Cutting planes from counting electrons and coupling spins: 8 electrons in 7 orbitals of the anion [NH-]C=O

The anion CH₂NO⁻ (SMILES [NH-]C=O). Bond lengths in Å: N–C 1.30; C–O 1.25; N–H4 1.03. We keep 8 electrons in 7 localized RHF/6-31G* orbitals, and freeze the other 16. Filled in the mean field: 1 = σ(C–O), 2 = σ(N–H4), 3 = sp(N), 4 = π(N–C). Empty: 5 = π*(N–C–O), 6 = σ*(N–H4), 7 = σ*(C–O).

H = Σ h_pq E_pq + ½ Σ (pq|rs)(E_pq E_rs − δ_qr E_ps), where E_pq = a_p†a_q + b_p†b_q, and a and b annihilate up and down electrons. Our bounds are for this finite model, defined by these rounded integrals, with h_pq = h_qp, (pq|rs) = (qp|rs) = (rs|pq) and all others zero. Repulsion integrals under 10 were replaced by their mean field. All energies are in millihartree.
h11 = −3441, h22 = −3651, h33 = −3456, h44 = −3265, h55 = −2643, h66 = −2686, h77 = −2030, h12 = −31, h13 = 28, h16 = 11, h17 = −125, h23 = −155, h26 = −540, h27 = 25, h36 = −72, h37 = −84, h45 = −327, h67 = −14
(11|11) = 898, (11|22) = 262, (11|33) = 247, (11|44) = 321, (11|55) = 499, (11|66) = 252, (11|77) = 757, (22|22) = 735, (22|33) = 494, (22|44) = 477, (22|55) = 358, (22|66) = 669, (22|77) = 277, (33|33) = 729, (33|44) = 519, (33|55) = 384, (33|66) = 502, (33|77) = 276, (44|44) = 539, (44|55) = 439, (44|66) = 463, (44|77) = 343, (55|55) = 512, (55|66) = 350, (55|77) = 504, (66|66) = 661, (66|77) = 269, (77|77) = 701
(15|15) = 20, (17|17) = 174, (23|23) = 29, (24|24) = 30, (25|25) = 12, (26|26) = 171, (34|34) = 49, (35|35) = 25, (36|36) = 38, (37|37) = 13, (45|45) = 107, (46|46) = 18, (57|57) = 36
(11|13) = 17, (11|16) = −11, (11|17) = −90, (11|23) = −14, (11|26) = 19, (11|27) = 17, (11|37) = −41, (11|45) = −96, (22|17) = 28, (22|23) = 26, (22|26) = 40, (22|27) = −34, (22|36) = 46, (22|37) = 24, (22|45) = 111, (33|17) = 32, (33|23) = 29, (33|26) = 140, (33|27) = −12, (33|37) = 61, (33|45) = 134, (33|67) = −12, (44|17) = 47, (44|26) = 112, (44|37) = 22, (44|45) = 80, (44|67) = −11, (55|17) = 37, (55|26) = 72, (55|45) = −37, (66|17) = 25, (66|23) = 17, (66|26) = 29, (66|27) = −30, (66|36) = 35, (66|37) = 28, (66|45) = 110, (77|13) = 10, (77|17) = −52, (77|23) = −14, (77|26) = 30, (77|27) = 16, (77|36) = −11, (77|37) = −34, (77|45) = −89
(13|17) = −14, (15|57) = 13, (17|26) = 10, (17|45) = −14, (23|26) = 19, (23|36) = 26, (23|45) = 18, (24|25) = 18, (24|34) = 17, (24|35) = 14, (24|46) = 19, (24|56) = 14, (25|34) = 13, (25|35) = 10, (25|46) = 12, (25|56) = 10, (26|37) = 15, (26|45) = 48, (26|67) = −14, (27|45) = −13, (34|35) = 33, (36|45) = 10, (37|45) = 25, (46|56) = 12, (47|57) = −14

How far can a lower bound on the energy E of the lowest singlet be raised by linear inequalities that can be derived by hand, with no new matrix conditions? The variational 2-RDM (two-electron reduced density matrix) lower bound, or bootstrap, is a semidefinite program. Its unknowns are the one- and two-body moments (expectation values), and it minimizes ⟨H⟩ under conditions that the true state meets. The moments that it finds, the minimizer, need not be those of any state. They can be taken real, and averaged over spin rotations and the changes of orbitals' signs that leave H unchanged. We start with the sum rules ⟨N⟩ = 8, ⟨E_pq N⟩ = 8⟨E_pq⟩ and ⟨S²⟩ = 0, and with ⟨O†O⟩ ≥ 0 for every O that removes two electrons (the P condition), adds two (Q) or moves one (G). At each step we try several further conditions, and keep the cheapest that gains at least nine tenths as much as the best.

For orbital 1, say, α1 = a1†a1, β1 = b1†b1, α1′ = 1 − α1, n1 = E11, m1 = 2 − n1, S1 is its spin, and z1, s1 and d1 project on zero, single and double occupation. A configuration lists the number of electrons in each orbital. The upper bound comes from a truncated configuration-interaction (CI) trial state, here multireference CISD (up to two electrons moved from 2222000 or 2220200), at −15707.649. Its main configurations, with their weights rounded down, are 2222000 96.9%, 2220200 1.2%, 2022020 0.83%, 0222002 0.34%, 2121110 0.24%, 2221100 0.15%. We build several such states with the help of full CI, which is affordable here, and pick one with a small error. Full CI also guides the search, by showing how much is left to gain. Numbers are computed in floating point unless they are called proved. Proved bounds are rounded outwards. Unproved energies and gains can be off by 1 in their last digit, as we round them so that they add up. Working uses the printed numbers, an expectation value given without working uses the unrounded moments, and a 0 may be a small number rounded.

Step 1. P, Q and G give −15713.721, which leaves a gap of 6.072. We show a few of the moments, rounded, in units of 10⁻⁴. We mostly pick ones that differ a lot from the trial state's, or that a test below depends on.
moment | meaning | trial state | minimizer
d6 | σ*(N–H4) doubly occupied | 92 | 113
m1n5 | holes in σ(C–O) times electrons in π*(N–C–O) | 5 | 174
m1n7 | holes in σ(C–O) times electrons in σ*(C–O) | 143 | 172
n5n6 | electrons in π*(N–C–O) times electrons in σ*(N–H4) | 32 | 220
S4·S6 | spin correlation of π(N–C) and σ*(N–H4) | 6 | 18
S5·S6 | spin correlation of π*(N–C–O) and σ*(N–H4) | −12 | −18
E73E54 | electrons from sp(N) to σ*(C–O) and from π(N–C) to π*(N–C–O) | −492 | −913
Against the trial state, the minimizer changes the terms of H that move no electrons by +6.40. Among the others, it saves most on moving two electrons from sp(N) and π(N–C) to π*(N–C–O) and σ*(C–O) (−2.11), then a pair from σ(C–O) to σ*(C–O) (−1.99), then a pair from π(N–C) to π*(N–C–O) (−1.90).
With K = n5 + n6 + n7 electrons excited, ⟨K(K − 1)⟩/⟨K⟩ would be 1 for double excitations alone. It is 1.00 in the trial state and 2.06 in the minimizer, whose excitations come in larger bunches.

To find the numbered tests, we scan thousands of simple inequalities at the minimizer, and pick a few that it breaks, favouring short ones with a large estimated gain. For contrast, we sometimes add one that it meets.

(1) X = α5 + α7 + β7 − α1′ − β1′ takes integer values, so X(X − 1) ≥ 0.
⟨½X(X − 1)⟩ = ⟨α1′ + β1′ + α1′β1′ − α1′α5 − β1′α5 − α1′α7 − β1′α7 − α1′β7 − β1′β7 + α5α7 + α5β7 + α7β7⟩ = 44 + 44 + 44 − 44 − 43 − 44 − 43 − 43 − 44 + 23 + 18 + 44 = −44, which is impossible. The trial state gives 5.

(2) An orbital that is empty or doubly occupied acts as a spin ½ (Anderson's pseudospin), which adding a pair flips. W = ¼[(n1 − 1)(n3 − 1) + (E13² + E31²)] is a product of the pseudospins of σ(C–O) and sp(N). It is ¼ or −¾ if neither is singly occupied, and otherwise 0. So W ≤ ¼(1 − s3).
⟨¼(1 − s3) − W⟩ = ⟨¼ m1 + ½ z3 − ¼ m1m3 − ½ E31²⟩ = ¼(89) + ½(18) − ¼(79) − ½(15) = 4, so it holds. The trial state gives 18.2.

(3) The spin of σ*(N–H4) can't pair fully with σ(N–H4) and π*(N–C–O) at once. They have spin j ≤ 1, and its product with a spin ½ is at least −(j + 1)/2. So S6·(S2 + S5) ≥ −s6.
⟨s6 + S2·S6 + S5·S6⟩ = 20 + (−13) + (−18) = −11, which is impossible. The trial state gives 2.4. Mixing in 11/13.4 ≈ 82% of the trial state would repair it, so alone it can close at most that much of the gap.

(4) The spin of π(N–C) can couple to σ*(N–H4) only while that holds one electron, and S4·S6 is −¾ in a singlet and ¼ in a triplet. So S4·S6 ≤ ¼ s6.
⟨¼ s6 − S4·S6⟩ = ¼(20) − 18 = −13, which is impossible. The trial state gives 1.4.

A triangle inequality says that the probabilities of an occupation pattern on three spin orbitals and of its opposite have a nonnegative sum.
A condition's cost is its number of Lagrange multipliers: one for an equation or inequality, and r(r + 1)/2 for each spin block with r rows, which makes 3724 for P, Q and G. Its gain is the rise in the bound when we add it and solve again.
condition | cost | gain
(1) alone | 1 | 1.123
(3) alone | 1 | 0.089
(4) alone | 1 | 0.103
(1), (3) and (4) | 3 | 1.186
(2) for every choice of orbitals | 42 | 0.000
(4) for every choice of orbitals | 42 | 0.161
(1) for every choice of orbitals | 105 | 1.125
(3) for every choice of orbitals | 105 | 0.142
all triangle inequalities | 728 | 1.198
We keep (1) alone, and the gap falls to 4.949.

Step 2. The unit is now 10⁻⁵.
moment | meaning | trial state | minimizer
z1 | σ(C–O) empty | 359 | 435
m1n5 | holes in σ(C–O) times electrons in π*(N–C–O) | 53 | 1194
n6n7 | electrons in σ*(N–H4) times electrons in σ*(C–O) | 18 | 1165
S1·S3 | spin correlation of σ(C–O) and sp(N) | 0 | 17
E73E54 | electrons from sp(N) to σ*(C–O) and from π(N–C) to π*(N–C–O) | −4918 | −8630
⟨K(K − 1)⟩/⟨K⟩ is 1.87, against 1.00 in the trial state.

(5) X = β1′ + α7 − α1′ takes integer values, so X(X − 1) ≥ 0.
⟨½X(X − 1)⟩ = ⟨α1′ − α1′β1′ − α1′α7 + β1′α7⟩ = 440 − 435 − 437 + 428 = −4, which is impossible. The trial state gives 0.6.

(6) The spin of sp(N) can couple to σ(C–O) only while that holds one electron. So S1·S3 ≤ ¼ s1.
⟨¼ s1 − S1·S3⟩ = ¼(9) − 17 = −14.75, which is impossible. The trial state gives 5. So alone it can close at most 14.75/19.75 ≈ 75% of the gap.

condition | cost | gain
(5) alone | 1 | 0.013
(6) alone | 1 | 0.027
(5) for every choice of orbitals | 42 | 0.038
(6) for every choice of orbitals | 42 | 0.098
(4) for every choice of orbitals | 42 | 0.098
all triangle inequalities | 728 | 0.075
The last addition has cut the gain of all triangle inequalities from 1.198 to 0.075. We keep (6) for every choice of orbitals, and the gap falls to 4.851.

Step 3. The unit is now 10⁻⁴.
moment | meaning | trial state | minimizer
m1n5 | holes in σ(C–O) times electrons in π*(N–C–O) | 5 | 117
m2m4 | holes in σ(N–H4) times holes in π(N–C) | 32 | 92
m4n5 | holes in π(N–C) times electrons in π*(N–C–O) | 544 | 620
n6n7 | electrons in σ*(N–H4) times electrons in σ*(C–O) | 2 | 118
E71² | a pair from σ(C–O) to σ*(C–O) | −1177 | −1284
⟨K(K − 1)⟩/⟨K⟩ is 1.84, against 1.00 in the trial state.

(7) X = α2′ + β5 − β4′ takes integer values, so X(X − 1) ≥ 0.
⟨½X(X − 1)⟩ = ⟨β4′ − α2′β4′ + α2′β5 − β4′β5⟩ = 170 − 28 + 22 − 170 = −6, which is impossible. The trial state gives 1.4. So alone it can close at most 6/7.4 ≈ 81% of the gap.

condition | cost | gain
(7) alone | 1 | 0.015
(4) for every choice of orbitals | 42 | 0.000
(7) for every choice of orbitals | 105 | 0.015
all triangle inequalities | 728 | 0.050
We keep all triangle inequalities, and the gap falls to 4.801.

One more scan finds no promising inequality that differs much from the earlier tests, so we stop.

Erdahl's T1 condition is ⟨O†O + OO†⟩ ≥ 0 for any sum O of products of three annihilators. The three-body terms cancel. T2 is like T1, but for products of a creator followed by two annihilators. T2′ extends T2 by letting each of its two squares add its own single annihilators, on any of the same orbitals, to O.
These three additions cost 771, and close 21% of the gap. Leaving out each addition in turn would lose 0.000, 0.073 and 0.050. So (1) could now be dropped. For comparison, P, Q and G would leave 1.410 with all of T1 at a cost of 6958, or 0.416 with all of T2′ at a cost of 74781. On top of all of T2′, our inequalities would add next to nothing.

For the conditions that we kept, the Lagrange multipliers write H as a constant plus terms with nonnegative expectation values (a sum-of-squares certificate, too long to print). Rounding them and the trial state, checking in exact arithmetic and rounding the result outwards proves −15712.450 ≤ E ≤ −15707.648.
Evaluating the certificate in the trial state shows where the remaining gap is, rounded so as to add up: 0.380 in P, 1.125 in Q, 2.959 in G, 0.008 in (1), 0.047 in (6) for every choice of orbitals and 0.282 in all triangle inequalities. Full CI gives −15708.005, so 0.356 of the gap is the trial state's own error.